Random springs in a harmonic face-centred cubic lattice: the zero-point energy

Atoms of mass 1 on the infinite face-centred cubic lattice have one displacement x each. A site has 12 neighbours. A bond costs ½K(x_i − x_j)², with K = 1, and each site has a tether 2x². Independently, with probability 1/4, each bond has its stiffness multiplied by 3.
Bound the quantum ground-state energy per atom, e, with ħ = 1.

Bounds and ranges, including those in percent, are rounded outwards (lower ends down, upper ends up). Gaps and other percentages come from the printed bounds.

Let ξ = 1 or 3 be the factor on a bond's stiffness, so that ξ_k = ⟨ξᵏ⟩ = 3/2, 3, 15/2, 21. With D the force-constant matrix in mass-weighted coordinates, e = ½ tr √D per atom. This is 1.98574 to 1.98575 if every ξ = 1, and 3.12731 to 3.12732 if every ξ = 3. It is jointly concave in the ξ's and, as a trace norm, jointly convex in their square roots. By Jensen's inequality, the uniform crystal with ξ = 3/2 gives e ≤ 2.3247, and that with ξ = 1.399 ≤ ⟨√ξ⟩² gives e ≥ 2.2603. Raising one ξ lowers D^(−1/2), and with it the slope of e in any other, so e is also concave in the probability. Two pure domains thus give e ≥ 3/4 × 1.98574 + 1/4 × 3.12731 ≥ 2.2711.

At most μ₀ = 1 mode per atom can have ω > 0. The moments μ_k = tr Dᵏ per atom are sums over closed walks on the springs. Staying on one has the weight K(1/m_i + 1/m_j), and stepping to another at the same atom ±K/m (a tether is a spring with one end fixed). Using one bond j times brings a factor ξ_j:
μ₁ = 4 + 12ξ₁ = 22
μ₂ = 16 + 96ξ₁ + 24ξ₂ + 132ξ₁² = 529
μ₃ = 64 + 576ξ₁ + 288ξ₂ + 1584ξ₁² + 48ξ₃ + 792ξ₁ξ₂ + 1272ξ₁³ = 13573
μ₄ = 256 + 3072ξ₁ + 2304ξ₂ + 12672ξ₁² + 768ξ₃ + 12672ξ₁ξ₂ + 20352ξ₁³ + 96ξ₄ + 2112ξ₁ξ₃ + 1188ξ₂² + 15720ξ₁²ξ₂ + 10224ξ₁⁴ = 366097

Now 2e sums ω over the modes, and μ_k sums ω²ᵏ. By Hölder's inequality, e ≤ ½√(μ₀μ₁) ≤ 2.3453 and e ≥ ½√(μ₁³/μ₂) ≥ 2.2432. Polynomials that are nonnegative for ω ≥ 0 and have no odd power beyond ω, summed over the modes, do better:
(ω − 4)²(ω − 5)²(ω² + 18ω + 101) = ω⁶ − 102ω⁴ + 6141ω² − 29160ω + 40400 ≥ 0, so 58320e ≤ 40400μ₀ + 6141μ₁ − 102μ₂ + μ₃, or e ≤ 2.3169.
ω(ω − 5)⁴(ω³ + 20ω² + 145ω + 400) = ω⁸ − 105ω⁶ + 4375ω⁴ − 109375ω² + 250000ω ≥ 0, so 500000e ≥ 109375μ₁ − 4375μ₂ + 105μ₃ − μ₄, or e ≥ 2.3018.

Such polynomials with n double roots need the moments up to μ_2n, and the best roots are Gauss nodes. The moments are exact, from an expansion in the fluctuations of ξ with the listed number of terms.
n | μ_2n/μ_(2n−1) | terms | e ≥ | e ≤ | gap/upper bound | seconds from n − 1 to n
2 | 27.0 | 877 | 2.3060 | 2.3165 | 0.45% | 0.008
3 | 29.0 | 21265 | 2.31293 | 2.31477 | 0.079% | 0.09
4 | 30.4 | 498370 | 2.31419 | 2.31457 | 0.016% | 3
In all, 2.31419 ≤ e ≤ 2.31457.

The random mixture lies 1.89% to 1.92% above two pure domains. At other probabilities, with n = 3:
probability | μ₁ | μ₂ | e ≥ | e ≤ | excess over domains
0.1 | 18.4 | 364.48 | 2.12071 | 2.12193 | 0.99% to 1.05%
0.5 | 28 | 856 | 2.60805 | 2.61031 | 2.01% to 2.11%
0.75 | 34 | 1249 | 2.87719 | 2.87950 | 1.24% to 1.33%
0.9 | 37.6 | 1516.48 | 3.02839 | 3.03063 | 0.50% to 0.59%